# Squares built from the electrons' equations of motion: one Cl–H σ bond and one unpaired electron of H₂N···Cl···H with Cl 2.14 Å from N and 1.74 Å from H5

The reacting complex H₂N···Cl···H, with Cl 2.14 Å from N and 1.74 Å from H5, in a straight line. We keep 3 electrons in 3 atom-centred combinations of ROHF/def2-SVP orbitals of the doublet, and freeze the other 24. They are 1 = p(Cl→H5), 2 = s(H5), 3 = p(N). Only the Coulomb integrals (pp|qq) are kept, and the mean field of the others is included in h.

H = Σ h_pq E_pq + ½ Σ (pq|rs) (E_pq E_rs − δ_qr E_ps), where E_pq = a†_p↑ a_q↑ + a†_p↓ a_q↓. It is defined by these rounded integrals, in units of 5 millihartree, with h_pq = h_qp and (pq|rs) = (qp|rs) = (rs|pq). Any others are zero.
h11 = −223, h22 = −196, h33 = −184, h12 = −34, h13 = 21, h23 = −4
(11|11) = 117, (11|22) = 68, (11|33) = 50, (22|22) = 136, (22|33) = 31, (33|33) = 136

Proved bounds are rounded outwards, and the gaps between them come from the printed numbers. Means, estimates and other approximate numbers below are rounded one at a time, so a list of them can miss its exact total in the last digit, and one that shows as zero may just be small. The bounds and gains that are used to compare choices come from unrounded coefficients, so a proof with rounded ones can differ from them. Choices that are combined are tuned again together, so their gains do not simply add.

The aim is to bound the lowest energy E of 3 electrons from below, with one pair of squares for each spin orbital. Write a1 = a_1↑, s1↓ = 2 a†_1↓ a_1↓ − 1, z1 = E_11 − 1, T12 = E_12 + E_21 and |A|² = A†A. In these terms,
H = −454 − 46.5 z1 − 29 z2 − 35 z3 − 34 T12 + 21 T13 − 4 T23 + 58.5 z1² + 68 z2² + 68 z3² + 68 z1 z2 + 50 z1 z3 + 31 z2 z3

## A trial state

For an upper bound use a Gutzwiller state ψ. Start from the determinant with these molecular orbitals, given as unnormalized combinations of orbitals 1 to 3:
two electrons in (9, 10, −6)
one up electron in (1, 5, 10)
Expand it in occupations of the original orbitals, and multiply each term by g_p for every doubly occupied p, with g = (1, 0.45, 0.3).
Summing exactly over its determinants gives, after rounding,
⟨z⟩ ≈ (0.12, −0.11, −0.01), with the variances (0.33, 0.30, 0.06)
⟨T12⟩ ≈ 1.75, ⟨T13⟩ ≈ −0.55, ⟨T23⟩ ≈ 0.07
and E ≤ −505.03.

## The squares

The commutator [a_p, H] is a sum of hops h_pq a_q, plus a_p times the potential of the other electrons. Take an operator of that form, with adjustable coefficients:
B_p = (φ_p + Δ_p s_p↓) a_p + Σ f_pq a_q, with φ_p = v_p + Σ Λ_pq z_q, and both sums over q ≠ p.
If B_p were exactly [a_p, H − μN], and removing an electron from p and adding one to it each cost a sharp energy w, measured from the chemical potential μ, then w a_p + B_p and w a_p† − B_p† would both annihilate the ground state. Scaling w and B_p together only changes the weight of their squares, so our w needn't be that energy. So let G_p be (|w a_p + B_p|² + |w a_p† − B_p†|²)/4w, plus the same with the spins exchanged. Its terms with six fermion operators cancel, and expanding gives
G_p = w/2 + ½ Σ f_pq (1 − Λ_pq/2w) T_pq + Δ_p (2 z_p² − 1) + (1 + Δ_p/w) φ_p z_p + (Σ f_pq² + Δ_p² + φ_p²)/2w ≥ 0.
We allow an f_pq only where h_pq isn't zero. Then f_pq + f_qp ≈ 2 h_pq would pay for a whole hop, though it is usually best to pay for only part. Each Δ_p takes 2 Δ_p z_p² out of the repulsion, and the constant is least when w² ≈ Σ f_pq² + Δ_p² + v_p². Whatever hopping is left over can still be bounded by filling levels, and whatever repulsion is left over can be dropped, so long as it stays positive.

## Using only each orbital's own repulsion

Begin with every Λ = 0. For charges that add up to zero, the repulsion is at least about 26.46 Σ z², so equal Δ could be at most about 13.2. Tuning all the coefficients numerically, and keeping the best of five attempts after rounding, gives
w1 = 41.5, B1 = (−6.7 + 7.4 s1↓) a1 − 34.1 a2 + 21.7 a3
w2 = 38.9, B2 = (6.2 + 21.7 s2↓) a2 − 32 a1 − 3.5 a3
w3 = 36.2, B3 = (2.3 + 30.7 s3↓) a3 + 19 a1 − 3.3 a2

Expanded and rounded, without the terms that round to zero, these give
G1 ≈ 34.2 − 7.9 z1 − 17.1 T12 + 10.9 T13 + 14.8 z1²
G2 ≈ 17.6 + 9.7 z2 − 16 T12 − 1.8 T23 + 43.4 z2²
G3 ≈ 5.6 + 4.3 z3 + 9.5 T13 − 1.7 T23 + 61.4 z3²

What the unrounded G leave is
H − Σ G ≈ −511.5 − 38.6 z1 − 38.7 z2 − 39.3 z3 − T12 + 0.7 T13 − 0.6 T23 + 43.7 z1² + 24.6 z2² + 6.6 z3² + 68 z1 z2 + 50 z1 z3 + 31 z2 z3
Exact elimination shows that its quadratic part W(z), before rounding, is nonnegative for charges that add up to zero, so we can drop the square W(z − m), with the tuned centre m = (0.03, −0.3, 0.27), which has the same sum as z. With the unrounded coefficients, that leaves a constant of at least −382.12 and a matrix of terms in the E_pq whose eigenvalues, rounded down, are −43.91, −43.9 and −41.59. Filling the lowest gives E ≥ −382.12 − 2·43.91 − 43.9 = −513.84.

The lower bound is at most 8.81 below the upper bound. Evaluating each nonnegative part in ψ shows where that slack lies.

| part | slack |
| --- | --- |
| G1 | 2.53 |
| G2 | 2.08 |
| G3 | 3.77 |
| the dropped square W(z − m) | 0.11 |
| the one-electron part, above its minimum | 0.31 |
| rounding of the total and of the rows above | 0.01 |

## Adding the other orbitals' charges

The Δ are limited by the patterns of charges on which W nearly vanishes, and it is smallest on about (0.0, 1.0, −1.0). These squares make each charge fluctuate, but say nothing about how different charges are correlated, so the bound acts as if they fluctuated together in the cheapest way. A term Λ_pq lets G_p limit the covariance of z_p and z_q, so it should help most where the covariance that the bound assumes is furthest from that in ψ. The table has every pair. The last column is the gain from allowing that pair's two Λ (computed, allowing several squares for each orbital, and not proved).

| pair | covariance that the bound assumes | in ψ | gain |
| --- | --- | --- | --- |
| 1–2 | −0.27 | −0.29 | 0.98 |
| 1–3 | −0.13 | −0.04 | 1.26 |
| 2–3 | 0.05 | −0.02 | 1.12 |

A pair can help with others though not alone, so we start from all those in the table, and leave out each in turn, smallest gain first, if 90% of their combined gain remains. With several squares still allowed, all the pairs in the table would together gain about 1.26, and 1–3 alone gives 1.26 of that. Tuning again as before, with just one G for each orbital, gives
w1 = 80.5, B1 = (−12.9 + 27.5 s1↓ + 46.6 z3) a1 − 64.9 a2 + 28.7 a3
w2 = 2, B2 = (0.3 + 1.1 s2↓) a2 − 1.6 a1 − 0.3 a3
w3 = 51.3, B3 = (1.3 + 44.5 s3↓ + 10.6 z1) a3 + 23.1 a1 − 6.8 a2

Expanded and rounded, without the terms that round to zero, these give
G1 ≈ 49.8 − 17.3 z1 − 7.5 z3 − 32.5 T12 + 10.2 T13 + 55 z1² + 13.5 z3² + 62.5 z1 z3
G2 ≈ 0.9 + 0.5 z2 − 0.8 T12 − 0.2 T23 + 2.2 z2²
G3 ≈ 6.1 + 0.3 z1 + 2.4 z3 + 10.4 T13 − 3.4 T23 + 1.1 z1² + 89 z3² + 19.8 z1 z3

What the unrounded G leave is
H − Σ G ≈ −510.8 − 29.5 z1 − 29.5 z2 − 30 z3 − 0.8 T12 + 0.4 T13 − 0.5 T23 + 2.4 z1² + 65.8 z2² − 34.5 z3² + 68 z1 z2 − 32.3 z1 z3 + 31 z2 z3
Exact elimination shows that its quadratic part W(z), before rounding, is nonnegative for charges that add up to zero, so we can drop the square W(z − m), with the tuned centre m = (−0.06, 0.02, 0.04), which has the same sum as z. With the unrounded coefficients, that leaves a constant of at least −421.25 and a matrix of terms in the E_pq whose eigenvalues, rounded down, are −30.43, −30.43 and −28.66. Filling the lowest gives E ≥ −421.25 − 2·30.43 − 30.43 = −512.54.

The lower bound is at most 7.51 below the upper bound. Evaluating each nonnegative part in ψ shows where that slack lies.

| part | slack |
| --- | --- |
| G1 | 2.27 |
| G2 | 0.12 |
| G3 | 4.84 |
| the dropped square W(z − m) | 0.08 |
| the one-electron part, above its minimum | 0.19 |
| rounding of the total and of the rows above | 0.01 |

## Result

So −512.54 ≤ E ≤ −505.03 is proved for this Hamiltonian. The window is 7.51 wide (about 38 millihartree). Diagonalizing in floating point gives E ≈ −505.08, which isn't part of the proof.

# The same method for the π electrons of the molecule C=BC=O with its C1–B–C3 angle at 160°

The molecule C₂H₃BO (SMILES C=BC=O, with its heavy atoms numbered from the left), with its C1–B–C3 angle set to 160°. Bond lengths in Å: C1–B 1.39; C3–O 1.21. We keep 4 electrons in 4 atom-centred combinations of RHF/6-31G* orbitals, and freeze the other 24. They are 1 = p(C1), 2 = p(B), 3 = p(C3), 4 = p(O). Only the Coulomb integrals (pp|qq) are kept, and the mean field of the others is included in h.

H = Σ h_pq E_pq + ½ Σ (pq|rs) (E_pq E_rs − δ_qr E_ps), where E_pq = a†_p↑ a_q↑ + a†_p↓ a_q↓. It is defined by these rounded integrals, in units of 5 millihartree, with h_pq = h_qp and (pq|rs) = (qp|rs) = (rs|pq). Any others are zero.
h11 = −198, h22 = −207, h33 = −246, h44 = −283, h12 = −29, h13 = 6, h14 = −1, h23 = −25, h24 = 4, h34 = −34
(11|11) = 122, (11|22) = 63, (11|33) = 35, (11|44) = 27, (22|22) = 101, (22|33) = 59, (22|44) = 40, (33|33) = 130, (33|44) = 76, (44|44) = 163

The aim is to bound the lowest energy E of 4 electrons from below, with one pair of squares for each spin orbital. Write a1 = a_1↑, s1↓ = 2 a†_1↓ a_1↓ − 1, z1 = E_11 − 1, T12 = E_12 + E_21 and |A|² = A†A. In these terms,
H = −634 − 12 z1 + 5.5 z2 − 11 z3 − 58.5 z4 − 29 T12 + 6 T13 − T14 − 25 T23 + 4 T24 − 34 T34 + 61 z1² + 50.5 z2² + 65 z3² + 81.5 z4² + 63 z1 z2 + 35 z1 z3 + 27 z1 z4 + 59 z2 z3 + 40 z2 z4 + 76 z3 z4

## A trial state

For an upper bound use a Gutzwiller state ψ. Start from the determinant with these molecular orbitals, given as unnormalized combinations of orbitals 1 to 4:
two electrons in each of (−2, 1, 9, 20) and (20, 12, 3, −1)
Expand it in occupations of the original orbitals, and multiply each term by g_p for every doubly occupied p, with g = (0.45, 1, 0.9, 0.45).
Summing exactly over its determinants gives, after rounding,
⟨z⟩ ≈ (0.07, −0.09, −0.24, 0.26), with the variances (0.31, 0.33, 0.32, 0.30)
⟨T12⟩ ≈ 1.78, ⟨T13⟩ ≈ 0.15, ⟨T14⟩ ≈ −0.43, ⟨T23⟩ ≈ 0.51, ⟨T24⟩ ≈ 0.02, ⟨T34⟩ ≈ 1.72
and E ≤ −725.73.

## Using only each orbital's own repulsion

Begin with every Λ = 0. For charges that add up to zero, the repulsion is at least about 19.3 Σ z², so equal Δ could be at most about 9.7. Tuning all the coefficients numerically, and keeping the best of five attempts after rounding, gives
w1 = 18.4, B1 = (−0.3 + 11 s1↓) a1 − 14.4 a2 − 1.7 a3 + 3 a4
w2 = 21.9, B2 = (5.1 + 9.3 s2↓) a2 − 17.1 a1 − 9.6 a3 − 0.3 a4
w3 = 12.6, B3 = (2.5 + 5.3 s3↓) a3 − 1.2 a1 − 5.5 a2 − 9.8 a4
w4 = 50, B4 = (−22.3 + 27.7 s4↓) a4 + 8.1 a1 − 0.6 a2 − 39 a3

Expanded and rounded, without the terms that round to zero, these give
G1 ≈ 7.4 − 0.5 z1 − 7.2 T12 − 0.9 T13 + 1.5 T14 + 22 z1²
G2 ≈ 13 + 7.3 z2 − 8.6 T12 − 4.8 T23 − 0.2 T24 + 18.6 z2²
G3 ≈ 7.4 + 3.6 z3 − 0.6 T13 − 2.8 T23 − 4.9 T34 + 10.6 z3²
G4 ≈ 25.8 − 34.7 z4 + 4.1 T14 − 0.3 T24 − 19.5 T34 + 55.4 z4²

What the unrounded G leave is
H − Σ G ≈ −687.7 − 11.5 z1 − 1.8 z2 − 14.6 z3 − 23.8 z4 − 13.3 T12 + 7.5 T13 − 6.6 T14 − 17.5 T23 + 4.5 T24 − 9.6 T34 + 39 z1² + 31.9 z2² + 54.4 z3² + 26.1 z4² + 63 z1 z2 + 35 z1 z3 + 27 z1 z4 + 59 z2 z3 + 40 z2 z4 + 76 z3 z4
Exact elimination shows that its quadratic part W(z), before rounding, is nonnegative for charges that add up to zero, so we can drop the square W(z − m), with the tuned centre m = (0.06, −0.22, −0.07, 0.23), which has the same sum as z. With the unrounded coefficients, that leaves a constant of at least −624.29 and a matrix of terms in the E_pq whose eigenvalues, rounded down, are −34.07, −23.51, −23.35 and 17.11. Filling the lowest gives E ≥ −624.29 − 2·34.07 − 2·23.51 = −739.45.

The lower bound is at most 13.72 below the upper bound.

| part | slack |
| --- | --- |
| G1 | 0.75 |
| G2 | 1.01 |
| G3 | 0.68 |
| G4 | 1.88 |
| the dropped square W(z − m) | 6.25 |
| the one-electron part, above its minimum | 3.15 |

## Adding the other orbitals' charges

The Δ are limited by the patterns of charges on which W nearly vanishes, and it is smallest on about (0.8, −1.0, 1.0, −0.8). The table has every pair. The last column is the gain from allowing that pair's two Λ (computed, allowing several squares for each orbital, and not proved).

| pair | covariance that the bound assumes | in ψ | gain |
| --- | --- | --- | --- |
| 1–2 | −0.24 | −0.29 | 1.61 |
| 1–3 | 0.24 | −0.01 | 2.59 |
| 1–4 | −0.20 | −0.01 | 2.14 |
| 2–3 | −0.28 | −0.04 | 2.31 |
| 2–4 | 0.24 | −0.01 | 2.55 |
| 3–4 | −0.24 | −0.28 | 1.65 |

A pair can help with others though not alone, so we start from all those in the table, and leave out each in turn, smallest gain first, if 90% of their combined gain remains. With several squares still allowed, all the pairs in the table would together gain about 4.09, and 1–3, 2–3 and 2–4 alone give 3.80 of that. Tuning again as before, with just one G for each orbital, gives
w1 = 2, B1 = (−0.1 + 1.2 s1↓ − 0.1 z3) a1 − 1.5 a2 − 0.1 a3 + 0.3 a4
w2 = 43.9, B2 = (4.8 + 22.7 s2↓ + 45.5 z3 + 44.5 z4) a2 − 33.9 a1 − 8.7 a3 − 0.6 a4
w3 = 10.7, B3 = (−1.5 + 3.3 s3↓ − 23.8 z1 − 21.5 z2) a3 − 1.4 a1 − 8.9 a2 − 8.4 a4
w4 = 58, B4 = (−26.9 + 31.8 s4↓ − 3.9 z2) a4 + 7.8 a1 − 1.6 a2 − 45.7 a3

Expanded and rounded, without the terms that round to zero, these give
G1 ≈ 0.8 − 0.2 z1 − 0.8 T12 − 0.1 T13 + 0.2 T14 + 2.4 z1² − 0.2 z1 z3
G2 ≈ 19.3 + 7.3 z2 + 5 z3 + 4.9 z4 − 17 T12 − 2.1 T23 − 0.1 T24 + 45.4 z2² + 23.6 z3² + 22.6 z4² + 69 z2 z3 + 67.5 z2 z4 + 46.1 z3 z4
G3 ≈ 9.8 + 3.3 z1 + 3 z2 − 2 z3 − 1.5 T13 − 8.9 T23 − 4.2 T34 + 26.5 z1² + 21.6 z2² + 6.6 z3² + 47.8 z1 z2 − 31.1 z1 z3 − 28.1 z2 z3
G4 ≈ 30.7 + 1.8 z2 − 41.6 z4 + 3.9 T14 − 0.8 T24 − 22.9 T34 + 0.1 z2² + 63.6 z4² − 6 z2 z4

What the unrounded G leave is
H − Σ G ≈ −694.5 − 15.2 z1 − 6.6 z2 − 14 z3 − 21.7 z4 − 11.3 T12 + 7.5 T13 − 5.1 T14 − 14 T23 + 5 T24 − 7 T34 + 32.1 z1² − 16.6 z2² + 34.8 z3² − 4.7 z4² + 15.2 z1 z2 + 66.3 z1 z3 + 27 z1 z4 + 18.1 z2 z3 − 21.5 z2 z4 + 29.9 z3 z4
Exact elimination shows that its quadratic part W(z), before rounding, is nonnegative for charges that add up to zero, so we can drop the square W(z − m), with the tuned centre m = (−0.19, −0.01, −0.25, 0.45), which has the same sum as z. With the unrounded coefficients, that leaves a constant of at least −570.24 and a matrix of terms in the E_pq whose eigenvalues, rounded down, are −43.97, −38.7, −38.69 and −3.02. Filling the lowest gives E ≥ −570.24 − 2·43.97 − 2·38.7 = −735.58.

The lower bound is at most 9.85 below the upper bound.

| part | slack |
| --- | --- |
| G1 | 0.09 |
| G2 | 1.38 |
| G3 | 3.44 |
| G4 | 2.33 |
| the dropped square W(z − m) | 0.21 |
| the one-electron part, above its minimum | 2.40 |

## Result

So −735.58 ≤ E ≤ −725.73 is proved for this Hamiltonian. The window is 9.85 wide (about 49 millihartree). Diagonalizing in floating point gives E ≈ −726.19, which isn't part of the proof.

# The same method for 6 electrons in 5 orbitals of cytosine with the three bonds at N1 each 8° out of plane

Cytosine (C₄H₅N₃O, SMILES Nc1cc[nH]c(=O)n1, with its heavy atoms numbered from the left), with the three bonds at N1 each 8° out of plane. Bond lengths in Å: C3–C4 1.36; C2–N8 1.31. We keep 6 electrons in 5 atom-centred combinations of RHF/6-31G orbitals, and freeze the other 52. They are 1 = p(N1), 2 = p(C2), 3 = p(C3), 4 = p(C4), 5 = p(N8). Only the Coulomb integrals (pp|qq) are kept, and the mean field of the others is included in h. Off-diagonal elements of h that are smaller than 20 millihartree are dropped.

H = Σ h_pq E_pq + ½ Σ (pq|rs) (E_pq E_rs − δ_qr E_ps), where E_pq = a†_p↑ a_q↑ + a†_p↓ a_q↓. It is defined by these rounded integrals, in units of 10 millihartree, with h_pq = h_qp and (pq|rs) = (qp|rs) = (rs|pq). Any others are zero.
h11 = −195, h22 = −194, h33 = −165, h44 = −131, h55 = −180, h12 = −14, h15 = 2, h23 = −14, h25 = −16, h34 = −16, h35 = 2, h45 = 2
(11|11) = 69, (11|22) = 33, (11|33) = 20, (11|44) = 14, (11|55) = 21, (22|22) = 64, (22|33) = 31, (22|44) = 21, (22|55) = 33, (33|33) = 60, (33|44) = 32, (33|55) = 21, (44|44) = 59, (44|55) = 19, (55|55) = 64

The aim is to bound the lowest energy E of 6 electrons from below, with one pair of squares for each spin orbital. Write a1 = a_1↑, s1↓ = 2 a†_1↓ a_1↓ − 1, z1 = E_11 − 1, T12 = E_12 + E_21 and |A|² = A†A. In these terms,
H = −620 − 72.5 z1 − 44 z2 − 31 z3 − 15.5 z4 − 54 z5 − 14 T12 + 2 T15 − 14 T23 − 16 T25 − 16 T34 + 2 T35 + 2 T45 + 34.5 z1² + 32 z2² + 30 z3² + 29.5 z4² + 32 z5² + 33 z1 z2 + 20 z1 z3 + 14 z1 z4 + 21 z1 z5 + 31 z2 z3 + 21 z2 z4 + 33 z2 z5 + 32 z3 z4 + 21 z3 z5 + 19 z4 z5

## A trial state

For an upper bound use a Gutzwiller state ψ. Start from the determinant with these molecular orbitals, given as unnormalized combinations of orbitals 1 to 5:
two electrons in each of (50, 11, −1, −4, −5), (−1, 21, −1, −7, 50) and (0, 18, 50, 44, −1)
Expand it in occupations of the original orbitals, and multiply each term by g_p for every doubly occupied p, with g = (0.65, 0.85, 0.85, 0.55, 0.55).
Summing exactly over its determinants gives, after rounding,
⟨z⟩ ≈ (0.81, −0.18, 0.14, −0.22, 0.44), with the variances (0.16, 0.40, 0.35, 0.33, 0.31)
⟨T12⟩ ≈ 0.90, ⟨T15⟩ ≈ −0.62, ⟨T23⟩ ≈ 0.70, ⟨T25⟩ ≈ 1.51, ⟨T34⟩ ≈ 1.73, ⟨T35⟩ ≈ −0.16, ⟨T45⟩ ≈ −0.50
and E ≤ −717.60.

## Using only each orbital's own repulsion

Begin with every Λ = 0. For charges that add up to zero, the repulsion is at least about 11.49 Σ z², so equal Δ could be at most about 5.7. Tuning all the coefficients numerically, and keeping the best of five attempts after rounding, gives
w1 = 21.2, B1 = (−24.7 + 12.3 s1↓) a1 − 10.4 a2 + 5.3 a5
w2 = 13.7, B2 = (1.7 + 3.8 s2↓) a2 − 6.7 a1 − 6.7 a3 − 9 a5
w3 = 24.1, B3 = (−3.2 + 6.8 s3↓) a3 − 11.8 a2 − 19.5 a4 + 3.2 a5
w4 = 8.9, B4 = (3.1 + 4.5 s4↓) a4 − 7.2 a3 + 2.1 a5
w5 = 19, B5 = (−14 + 9.6 s5↓) a5 + 4.8 a1 − 12.5 a2 + 2.6 a3 + 4.4 a4

Expanded and rounded, without the terms that round to zero, these give
G1 ≈ 19.5 − 39 z1 − 5.2 T12 + 2.7 T15 + 24.6 z1²
G2 ≈ 9.9 + 2.2 z2 − 3.4 T12 − 3.4 T23 − 4.5 T25 + 7.6 z2²
G3 ≈ 17.4 − 4.1 z3 − 5.9 T23 − 9.8 T34 + 1.6 T35 + 13.6 z3²
G4 ≈ 4.8 + 4.7 z4 − 3.6 T34 + 1.1 T45 + 9 z4²
G5 ≈ 12.9 − 21.1 z5 + 2.4 T15 − 6.3 T25 + 1.3 T35 + 2.2 T45 + 19.2 z5²

What the unrounded G leave is
H − Σ G ≈ −684.5 − 33.5 z1 − 46.2 z2 − 26.9 z3 − 20.2 z4 − 32.9 z5 − 5.5 T12 − 3.1 T15 − 4.8 T23 − 5.3 T25 − 2.7 T34 − 0.9 T35 − 1.3 T45 + 9.9 z1² + 24.4 z2² + 16.4 z3² + 20.5 z4² + 12.8 z5² + 33 z1 z2 + 20 z1 z3 + 14 z1 z4 + 21 z1 z5 + 31 z2 z3 + 21 z2 z4 + 33 z2 z5 + 32 z3 z4 + 21 z3 z5 + 19 z4 z5
Exact elimination shows that its quadratic part W(z), before rounding, is nonnegative for charges that add up to zero, so we can drop the square W(z − m), with the tuned centre m = (0.44, −0.01, 0.23, −0.28, 0.62), which has the same sum as z. With the unrounded coefficients, that leaves a constant of at least −653.28 and a matrix of terms in the E_pq whose eigenvalues, rounded down, are −20.57, −9.98, −6.17, −6.15 and −0.96. Filling the lowest gives E ≥ −653.28 − 2·20.57 − 2·9.98 − 2·6.17 = −726.72.

The lower bound is at most 9.12 below the upper bound.

| part | slack |
| --- | --- |
| G1 | 1.55 |
| G2 | 0.63 |
| G3 | 0.68 |
| G4 | 0.38 |
| G5 | 1.05 |
| the dropped square W(z − m) | 4.03 |
| the one-electron part, above its minimum | 0.80 |

## Adding the other orbitals' charges

The Δ are limited by the patterns of charges on which W nearly vanishes, and it is smallest on about (−0.5, −0.6, 1.0, −0.7, 0.8). The table has every pair. The last column is the gain from allowing that pair's two Λ (computed, allowing several squares for each orbital, and not proved).

| pair | covariance that the bound assumes | in ψ | gain |
| --- | --- | --- | --- |
| 1–2 | −0.07 | −0.10 | 0.06 |
| 1–3 | 0.01 | 0.00 | 0.01 |
| 1–4 | −0.02 | −0.01 | 0.02 |
| 1–5 | −0.01 | −0.05 | 0.00 |
| 2–3 | −0.34 | −0.06 | 0.78 |
| 2–4 | 0.28 | −0.01 | 1.41 |
| 2–5 | −0.22 | −0.23 | 0.24 |
| 3–4 | −0.29 | −0.28 | 0.63 |
| 3–5 | 0.25 | −0.01 | 0.69 |
| 4–5 | −0.20 | −0.02 | 0.78 |

A pair can help with others though not alone, so we start from all those in the table, and leave out each in turn, smallest gain first, if 90% of their combined gain remains. With several squares still allowed, all the pairs in the table would together gain about 2.71, and 2–3, 2–4, 3–4 and 4–5 alone give 2.59 of that. Tuning again as before, with just one G for each orbital, gives
w1 = 20.3, B1 = (−23.6 + 11.9 s1↓) a1 − 10.1 a2 + 4.9 a5
w2 = 16.1, B2 = (1 + 4.6 s2↓ − 4.2 z3 − 6.5 z4) a2 − 8 a1 − 8.7 a3 − 10.4 a5
w3 = 25.4, B3 = (−3.1 + 8.7 s3↓ + 2.7 z2 + 1.2 z4) a3 − 11.5 a2 − 19.8 a4 + 3.3 a5
w4 = 19, B4 = (5.2 + 12.3 s4↓ + 2.1 z2 + 9.7 z3 + 2.5 z5) a4 − 11.4 a3 + 3.2 a5
w5 = 19.3, B5 = (−14.6 + 10.7 s5↓ + 0.7 z4) a5 + 4.6 a1 − 12.5 a2 + 2.5 a3 + 3.4 a4

Expanded and rounded, without the terms that round to zero, these give
G1 ≈ 18.6 − 37.4 z1 − 5.1 T12 + 2.5 T15 + 23.8 z1²
G2 ≈ 11.8 + 1.3 z2 − 0.3 z3 − 0.4 z4 − 4 T12 − 4.9 T23 − 5.2 T25 + 9.2 z2² + 0.5 z3² + 1.3 z4² − 5.4 z2 z3 − 8.4 z2 z4 + 1.7 z3 z4
G3 ≈ 16.2 − 0.3 z2 − 4.2 z3 − 0.1 z4 − 5.4 T23 − 9.7 T34 + 1.7 T35 + 0.1 z2² + 17.4 z3² + 3.6 z2 z3 + 0.1 z2 z4 + 1.6 z3 z4
G4 ≈ 5.6 + 0.6 z2 + 2.7 z3 + 8.6 z4 + 0.7 z5 − 4.2 T34 + 1.5 T45 + 0.1 z2² + 2.5 z3² + 24.6 z4² + 0.2 z5² + 1.1 z2 z3 + 3.5 z2 z4 + 0.3 z2 z5 + 16 z3 z4 + 1.3 z3 z5 + 4.1 z4 z5
G5 ≈ 12.5 − 0.5 z4 − 22.7 z5 + 2.3 T15 − 6.3 T25 + 1.3 T35 + 1.7 T45 + 21.4 z5² + 1.1 z4 z5

What the unrounded G leave is
H − Σ G ≈ −684.7 − 35.1 z1 − 45.5 z2 − 29.2 z3 − 23 z4 − 32 z5 − 5 T12 − 2.8 T15 − 3.6 T23 − 4.6 T25 − 2.1 T34 − 0.9 T35 − 1.2 T45 + 10.7 z1² + 22.5 z2² + 9.6 z3² + 3.5 z4² + 10.4 z5² + 33 z1 z2 + 20 z1 z3 + 14 z1 z4 + 21 z1 z5 + 31.7 z2 z3 + 25.8 z2 z4 + 32.7 z2 z5 + 12.7 z3 z4 + 19.7 z3 z5 + 13.8 z4 z5
Exact elimination shows that its quadratic part W(z), before rounding, is nonnegative for charges that add up to zero, so we can drop the square W(z − m), with the tuned centre m = (0.56, 0.07, 0.13, 0.02, 0.22), which has the same sum as z. With the unrounded coefficients, that leaves a constant of at least −642.73 and a matrix of terms in the E_pq whose eigenvalues, rounded down, are −21.04, −11.46, −8.21, −8.21 and −4.2. Filling the lowest gives E ≥ −642.73 − 2·21.04 − 2·11.46 − 2·8.21 = −724.15.

The lower bound is at most 6.55 below the upper bound.

| part | slack |
| --- | --- |
| G1 | 1.54 |
| G2 | 1.08 |
| G3 | 0.72 |
| G4 | 0.94 |
| G5 | 1.38 |
| the dropped square W(z − m) | 0.27 |
| the one-electron part, above its minimum | 0.63 |
| rounding of the total and of the rows above | −0.01 |

## Result

So −724.15 ≤ E ≤ −717.60 is proved for this Hamiltonian. The window is 6.55 wide (about 66 millihartree). Diagonalizing in floating point gives E ≈ −717.78, which isn't part of the proof.

# The same method for the π electrons of pyridazine with its C6–H10 bond stretched to 1.20 Å

Pyridazine (C₄H₄N₂, SMILES c1ccnnc1, with its heavy atoms numbered from the left), with its C6–H10 bond stretched from 1.08 to 1.20 Å. Bond lengths in Å: C1–C2 1.38; C2–C3, C1–C6 1.39; C3–N4, N5–C6 1.32; N4–N5 1.30. We keep 6 electrons in 6 atom-centred combinations of RHF/6-31G orbitals, and freeze the other 36. They are 1 = p(C1), 2 = p(C2), 3 = p(C3), 4 = p(N4), 5 = p(N5), 6 = p(C6). Only the Coulomb integrals (pp|qq) are kept, and the mean field of the others is included in h. Off-diagonal elements of h that are smaller than 20 millihartree are dropped.

H = Σ h_pq E_pq + ½ Σ (pq|rs) (E_pq E_rs − δ_qr E_ps), where E_pq = a†_p↑ a_q↑ + a†_p↓ a_q↓. It is defined by these rounded integrals, in units of 10 millihartree, with h_pq = h_qp and (pq|rs) = (qp|rs) = (rs|pq). Any others are zero.
h11 = −164, h22 = −164, h33 = −169, h44 = −186, h55 = −186, h66 = −169, h12 = −14, h15 = 2, h16 = −14, h23 = −14, h24 = 2, h34 = −15, h45 = −15, h56 = −15
(11|11) = 63, (11|22) = 33, (11|33) = 21, (11|44) = 18, (11|55) = 21, (11|66) = 32, (22|22) = 63, (22|33) = 32, (22|44) = 21, (22|55) = 18, (22|66) = 21, (33|33) = 63, (33|44) = 34, (33|55) = 22, (33|66) = 19, (44|44) = 74, (44|55) = 36, (44|66) = 22, (55|55) = 74, (55|66) = 34, (66|66) = 63

The aim is to bound the lowest energy E of 6 electrons from below, with one pair of squares for each spin orbital. Write a1 = a_1↑, s1↓ = 2 a†_1↓ a_1↓ − 1, z1 = E_11 − 1, T12 = E_12 + E_21 and |A|² = A†A. In these terms,
H = −654 − 7.5 z1 − 7.5 z2 − 9.5 z3 − 18 z4 − 18 z5 − 9.5 z6 − 14 T12 + 2 T15 − 14 T16 − 14 T23 + 2 T24 − 15 T34 − 15 T45 − 15 T56 + 31.5 z1² + 31.5 z2² + 31.5 z3² + 37 z4² + 37 z5² + 31.5 z6² + 33 z1 z2 + 21 z1 z3 + 18 z1 z4 + 21 z1 z5 + 32 z1 z6 + 32 z2 z3 + 21 z2 z4 + 18 z2 z5 + 21 z2 z6 + 34 z3 z4 + 22 z3 z5 + 19 z3 z6 + 36 z4 z5 + 22 z4 z6 + 34 z5 z6

## A trial state

For an upper bound use a Gutzwiller state ψ. Start from the determinant with these molecular orbitals, given as unnormalized combinations of orbitals 1 to 6:
two electrons in each of (1, −6, −2, 11, 20, 13), (−1, 11, 20, 17, 1, −7) and (20, 16, 2, −7, −1, 12)
Expand it in occupations of the original orbitals, and multiply each term by g_p for every doubly occupied p, with g = (0.65, 0.65, 0.7, 0.65, 0.65, 0.7).
Summing exactly over its determinants gives, after rounding,
⟨z⟩ ≈ (−0.06, −0.03, −0.01, 0.06, 0.06, −0.02), with the variances (0.35, 0.35, 0.37, 0.35, 0.36, 0.37)
⟨T12⟩ ≈ 1.32, ⟨T15⟩ ≈ 0.03, ⟨T16⟩ ≈ 1.19, ⟨T23⟩ ≈ 1.19, ⟨T24⟩ ≈ −0.01, ⟨T34⟩ ≈ 1.31, ⟨T45⟩ ≈ 1.20, ⟨T56⟩ ≈ 1.30
and E ≤ −724.98.

## Using only each orbital's own repulsion

Begin with every Λ = 0. For charges that add up to zero, the repulsion is at least about 11.47 Σ z², so equal Δ could be at most about 5.7. Tuning all the coefficients numerically, and keeping the best of five attempts after rounding, gives
w1 = 15.5, B1 = (1.2 + 5.4 s1↓) a1 − 10.4 a2 − 0.1 a5 − 10.2 a6
w2 = 15.5, B2 = (1.2 + 5.4 s2↓) a2 − 10.4 a1 − 10.2 a3 − 0.1 a4
w3 = 16.5, B3 = (0.3 + 5.3 s3↓) a3 − 10.8 a2 − 11.3 a4
w4 = 20.5, B4 = (−2 + 7.1 s4↓) a4 − 0.1 a2 − 14 a3 − 13.1 a5
w5 = 20.5, B5 = (−2 + 7.1 s5↓) a5 − 0.1 a1 − 13.1 a4 − 14 a6
w6 = 16.5, B6 = (0.3 + 5.3 s6↓) a6 − 10.8 a1 − 11.3 a5

Expanded and rounded, without the terms that round to zero, these give
G1 ≈ 10.2 + 1.6 z1 − 5.2 T12 − 0.1 T15 − 5.1 T16 + 10.8 z1²
G2 ≈ 10.2 + 1.6 z2 − 5.2 T12 − 5.1 T23 − 0.1 T24 + 10.8 z2²
G3 ≈ 11.2 + 0.4 z3 − 5.4 T23 − 5.7 T34 + 10.6 z3²
G4 ≈ 13.4 − 2.7 z4 − 0.1 T24 − 7 T34 − 6.6 T45 + 14.2 z4²
G5 ≈ 13.4 − 2.7 z5 − 0.1 T15 − 6.6 T45 − 7 T56 + 14.2 z5²
G6 ≈ 11.2 + 0.4 z6 − 5.4 T16 − 5.7 T56 + 10.6 z6²

What the unrounded G leave is
H − Σ G ≈ −723.7 − 9.1 z1 − 9.1 z2 − 9.9 z3 − 15.3 z4 − 15.3 z5 − 9.9 z6 − 3.6 T12 + 2.1 T15 − 3.5 T16 − 3.5 T23 + 2.1 T24 − 2.4 T34 − 1.9 T45 − 2.4 T56 + 20.7 z1² + 20.7 z2² + 20.9 z3² + 22.8 z4² + 22.8 z5² + 20.9 z6² + 33 z1 z2 + 21 z1 z3 + 18 z1 z4 + 21 z1 z5 + 32 z1 z6 + 32 z2 z3 + 21 z2 z4 + 18 z2 z5 + 21 z2 z6 + 34 z3 z4 + 22 z3 z5 + 19 z3 z6 + 36 z4 z5 + 22 z4 z6 + 34 z5 z6
Exact elimination shows that its quadratic part W(z), before rounding, is nonnegative for charges that add up to zero, so we can drop the square W(z − m), with the tuned centre m = (−0.06, −0.06, −0.02, 0.08, 0.08, −0.02), which has the same sum as z. With the unrounded coefficients, that leaves a constant of at least −656.91 and a matrix of terms in the E_pq whose eigenvalues, rounded down, are −17.21, −15.07, −12.79, −11.52, −6.81 and −3.78. Filling the lowest gives E ≥ −656.91 − 2·17.21 − 2·15.07 − 2·12.79 = −747.05.

The lower bound is at most 22.07 below the upper bound.

| part | slack |
| --- | --- |
| G1 | 1.00 |
| G2 | 1.06 |
| G3 | 1.31 |
| G4 | 1.31 |
| G5 | 1.37 |
| G6 | 1.32 |
| the dropped square W(z − m) | 13.32 |
| the one-electron part, above its minimum | 1.37 |
| rounding of the total and of the rows above | 0.01 |

## Adding the other orbitals' charges

The Δ are limited by the patterns of charges on which W nearly vanishes, and it is smallest on about (1.0, −1.0, 1.0, −1.0, 1.0, −1.0). The table has the ten pairs with the largest (pp|qq) + |h_pq|, and we try no others. The last column is the gain from allowing that pair's two Λ (computed, allowing several squares for each orbital, and not proved).

| pair | covariance that the bound assumes | in ψ | gain |
| --- | --- | --- | --- |
| 1–2 | −0.33 | −0.15 | 1.90 |
| 1–5 | 0.33 | −0.02 | 2.19 |
| 1–6 | −0.33 | −0.13 | 1.85 |
| 2–3 | −0.33 | −0.13 | 1.85 |
| 2–4 | 0.33 | −0.02 | 2.19 |
| 3–4 | −0.33 | −0.16 | 1.82 |
| 3–5 | 0.33 | −0.02 | 2.44 |
| 4–5 | −0.32 | −0.13 | 2.15 |
| 4–6 | 0.33 | −0.02 | 2.44 |
| 5–6 | −0.33 | −0.15 | 1.82 |

A pair can help with others though not alone, so we start from all those in the table, and leave out each in turn, smallest gain first, if 90% of their combined gain remains. With several squares still allowed, all the pairs in the table would together gain about 7.94, and 1–2, 1–5, 1–6, 2–4, 4–5, 4–6 and 5–6 alone give 7.24 of that. Tuning again as before, with just one G for each orbital, gives
w1 = 26.2, B1 = (2.9 + 14.4 s1↓ + 11.6 z2 + 6 z5 + 17.1 z6) a1 − 13.5 a2 + 0.7 a5 − 11.4 a6
w2 = 20.4, B2 = (1.6 + 7.6 s2↓ − 0.4 z1 − 1.5 z4) a2 − 13.6 a1 − 13.2 a3 + 0.6 a4
w3 = 17, B3 = (0.7 + 6.2 s3↓) a3 − 11 a2 − 11.4 a4
w4 = 24.4, B4 = (−3.7 + 10.6 s4↓ − 3.6 z2 + 6.8 z5 + 1.1 z6) a4 + 0.7 a2 − 16.3 a3 − 13.1 a5
w5 = 32.2, B5 = (−3.9 + 15.5 s5↓ + 4.1 z1 + 4.9 z4 + 10.4 z6) a5 + 0.9 a1 − 18.5 a4 − 17.7 a6
w6 = 27.3, B6 = (0.4 + 11.9 s6↓ + 1.1 z1 + 2.5 z4 + 7.7 z5) a6 − 17.3 a1 − 15.5 a5

Expanded and rounded, without the terms that round to zero, these give
G1 ≈ 8.8 + 4.5 z1 + 1.3 z2 + 0.7 z5 + 1.9 z6 − 5.3 T12 + 0.3 T15 − 3.8 T16 + 28.8 z1² + 2.6 z2² + 0.7 z5² + 5.6 z6² + 18 z1 z2 + 9.3 z1 z5 + 26.5 z1 z6 + 2.7 z2 z5 + 7.6 z2 z6 + 3.9 z5 z6
G2 ≈ 12.9 + 2.2 z2 − 0.1 z4 − 6.9 T12 − 6.6 T23 + 0.3 T24 + 15.2 z2² + 0.1 z4² − 0.5 z1 z2 − 2.1 z2 z4
G3 ≈ 10.8 + z3 − 5.5 T23 − 5.7 T34 + 12.4 z3²
G4 ≈ 13.2 + 0.5 z2 − 5.3 z4 − z5 − 0.2 z6 + 0.4 T24 − 8.2 T34 − 5.6 T45 + 0.3 z2² + 21.2 z4² + 0.9 z5² − 5.2 z2 z4 − z2 z5 − 0.2 z2 z6 + 9.8 z4 z5 + 1.6 z4 z6 + 0.3 z5 z6
G5 ≈ 14.8 − 0.5 z1 − 0.6 z4 − 5.8 z5 − 1.3 z6 + 0.4 T15 − 8.5 T45 − 7.4 T56 + 0.3 z1² + 0.4 z4² + 31 z5² + 1.7 z6² + 0.6 z1 z4 + 6.1 z1 z5 + 1.3 z1 z6 + 7.3 z4 z5 + 1.6 z4 z6 + 15.4 z5 z6
G6 ≈ 14.2 + 0.1 z5 + 0.6 z6 − 8.5 T16 − 6.7 T56 + 0.1 z4² + 1.1 z5² + 23.8 z6² + 0.1 z1 z4 + 0.3 z1 z5 + 1.6 z1 z6 + 0.7 z4 z5 + 3.6 z4 z6 + 11.1 z5 z6

What the unrounded G leave is
H − Σ G ≈ −728.6 − 11.5 z1 − 11.5 z2 − 10.5 z3 − 12 z4 − 12 z5 − 10.5 z6 − 1.9 T12 + 1.3 T15 − 1.7 T16 − 1.9 T23 + 1.3 T24 − 1.2 T34 − 0.8 T45 − 0.9 T56 + 2.4 z1² + 13.5 z2² + 19.1 z3² + 15.3 z4² + 3.3 z5² + 0.4 z6² + 15.6 z1 z2 + 21 z1 z3 + 17.2 z1 z4 + 5.3 z1 z5 + 2.6 z1 z6 + 32 z2 z3 + 28.2 z2 z4 + 16.3 z2 z5 + 13.6 z2 z6 + 34 z3 z4 + 22 z3 z5 + 19 z3 z6 + 18.3 z4 z5 + 15.2 z4 z6 + 3.3 z5 z6
Exact elimination shows that its quadratic part W(z), before rounding, is nonnegative for charges that add up to zero, so we can drop the square W(z − m), with the tuned centre m = (−0.06, −0.02, −0.02, 0.07, 0.01, 0.02), which has the same sum as z. With the unrounded coefficients, that leaves a constant of at least −662.54 and a matrix of terms in the E_pq whose eigenvalues, rounded down, are −14.32, −12.73, −11.6, −11.59, −8.75 and −7.16. Filling the lowest gives E ≥ −662.54 − 2·14.32 − 2·12.73 − 2·11.6 = −739.84.

The lower bound is at most 14.86 below the upper bound.

| part | slack |
| --- | --- |
| G1 | 3.32 |
| G2 | 1.46 |
| G3 | 1.41 |
| G4 | 2.17 |
| G5 | 2.81 |
| G6 | 2.60 |
| the dropped square W(z − m) | 0.40 |
| the one-electron part, above its minimum | 0.69 |

## Result

So −739.84 ≤ E ≤ −724.98 is proved for this Hamiltonian. The window is 14.86 wide (about 149 millihartree). Diagonalizing in floating point gives E ≈ −727.13, which isn't part of the proof.